Random pinning in a harmonic square–octagon lattice: the zero-point energy

Atoms of mass 1 on the infinite square–octagon lattice (the 4.8.8 tiling, whose squares are joined by link bonds) have one displacement x each. A site has 2 square bonds and 1 link bond. A bond costs ½K(x_i − x_j)², with K = 2 (square) and 1 (link), and each site has a tether 2x². Independently, with probability 2/3, each tether is removed.
Bound the quantum ground-state energy per atom, e, with ħ = 1.

Bounds and ranges, including those in percent, are rounded outwards (lower ends down, upper ends up). Gaps and other percentages come from the printed bounds.

Let ξ = 1 or 0 be the factor on a tether's stiffness, so that ξ_k = ⟨ξᵏ⟩ = 1/3 for every k ≥ 1. With D the force-constant matrix in mass-weighted coordinates, e = ½ tr √D per atom. This is 1.477516 to 1.477517 if every ξ = 1, and 1.044615 to 1.044667 if every ξ = 0. It is jointly concave in the ξ's and, as a trace norm, jointly convex in their square roots. By Jensen's inequality, the uniform crystal with ξ = 1/3 gives e ≤ 1.217, and that with ξ = 1/9 = ⟨√ξ⟩² gives e ≥ 1.108. Raising one ξ lowers D^(−1/2), and with it the slope of e in any other, so e is also concave in the probability. Two pure domains thus give e ≥ 1/3 × 1.477516 + 2/3 × 1.044615 ≥ 1.188.

At most μ₀ = 1 mode per atom can have ω > 0. The moments μ_k = tr Dᵏ per atom are sums over closed walks on the atoms. Staying has the weight (5 + 4ξ)/m, and stepping along a bond −K/m. Using one tether j times brings a factor ξ_j:
μ₁ = 5 + 4ξ₁ = 19/3
μ₂ = 34 + 40ξ₁ + 16ξ₂ = 158/3
μ₃ = 260 + 408ξ₁ + 240ξ₂ + 64ξ₃ = 1492/3
μ₄ = 2136 + 4160ξ₁ + 2976ξ₂ + 288ξ₁² + 1280ξ₃ + 256ξ₄ = 15176/3

Now 2e sums ω over the modes, and μ_k sums ω²ᵏ. By Hölder's inequality, e ≤ ½√(μ₀μ₁) ≤ 1.2584 and e ≥ ½√(μ₁³/μ₂) ≥ 1.0981. Polynomials that are nonnegative for ω ≥ 0 and have no odd power beyond ω, summed over the modes, do better:
(ω − 2)²(ω − 3)²(ω² + 10ω + 31) = ω⁶ − 32ω⁴ + 583ω² − 1500ω + 1116 ≥ 0, so 3000e ≤ 1116μ₀ + 583μ₁ − 32μ₂ + μ₃, or e ≤ 1.2068.
ω(ω − 3)⁴(ω³ + 12ω² + 52.2ω + 86.4) = ω⁸ − 37.8ω⁶ + 567ω⁴ − 5103ω² + 6998.4ω ≥ 0, so 13996.8e ≥ 5103μ₁ − 567μ₂ + 37.8μ₃ − μ₄, or e ≥ 1.1572.

Such polynomials with n double roots need the moments up to μ_2n, and the best roots are Gauss nodes. The moments are exact, from an expansion in the fluctuations of ξ with the listed number of terms.
n | μ_2n/μ_(2n−1) | terms | e ≥ | e ≤ | gap/upper bound | seconds from n − 1 to n
2 | 10.2 | 16 | 1.168 | 1.206 | 3.2% | 0.002
3 | 11.0 | 46 | 1.1858 | 1.1978 | 1.0% | 0.002
4 | 11.5 | 123 | 1.1922 | 1.1965 | 0.36% | 0.003
5 | 11.7 | 317 | 1.19418 | 1.19610 | 0.16% | 0.004
6 | 11.9 | 800 | 1.19502 | 1.19595 | 0.078% | 0.005
8 | 12.2 | 4885 | 1.195655 | 1.195871 | 0.018% | 0.03
10 | 12.3 | 28854 | 1.195804 | 1.195857 | 0.0044% | 0.2
12 | 12.5 | 166703 | 1.195839 | 1.195855 | 0.0013% | 1
13 | 12.5 | 398304 | 1.195845 | 1.195854 | 0.00075% | 3
In all, 1.195845 ≤ e ≤ 1.195854.

The random mixture lies 0.579% to 0.584% above two pure domains. At other probabilities, with n = 14:
probability | μ₁ | μ₂ | e ≥ | e ≤ | excess over domains
0.1 | 8.6 | 84.4 | 1.436352 | 1.436353 | 0.147% to 0.149%
0.25 | 8 | 76 | 1.373997 | 1.373998 | 0.342% to 0.344%
0.5 | 7 | 62 | 1.268133 | 1.268135 | 0.558% to 0.561%
0.75 | 6 | 48 | 1.159046 | 1.159058 | 0.534% to 0.540%
0.9 | 5.4 | 39.6 | 1.091294 | 1.091372 | 0.30% to 0.32%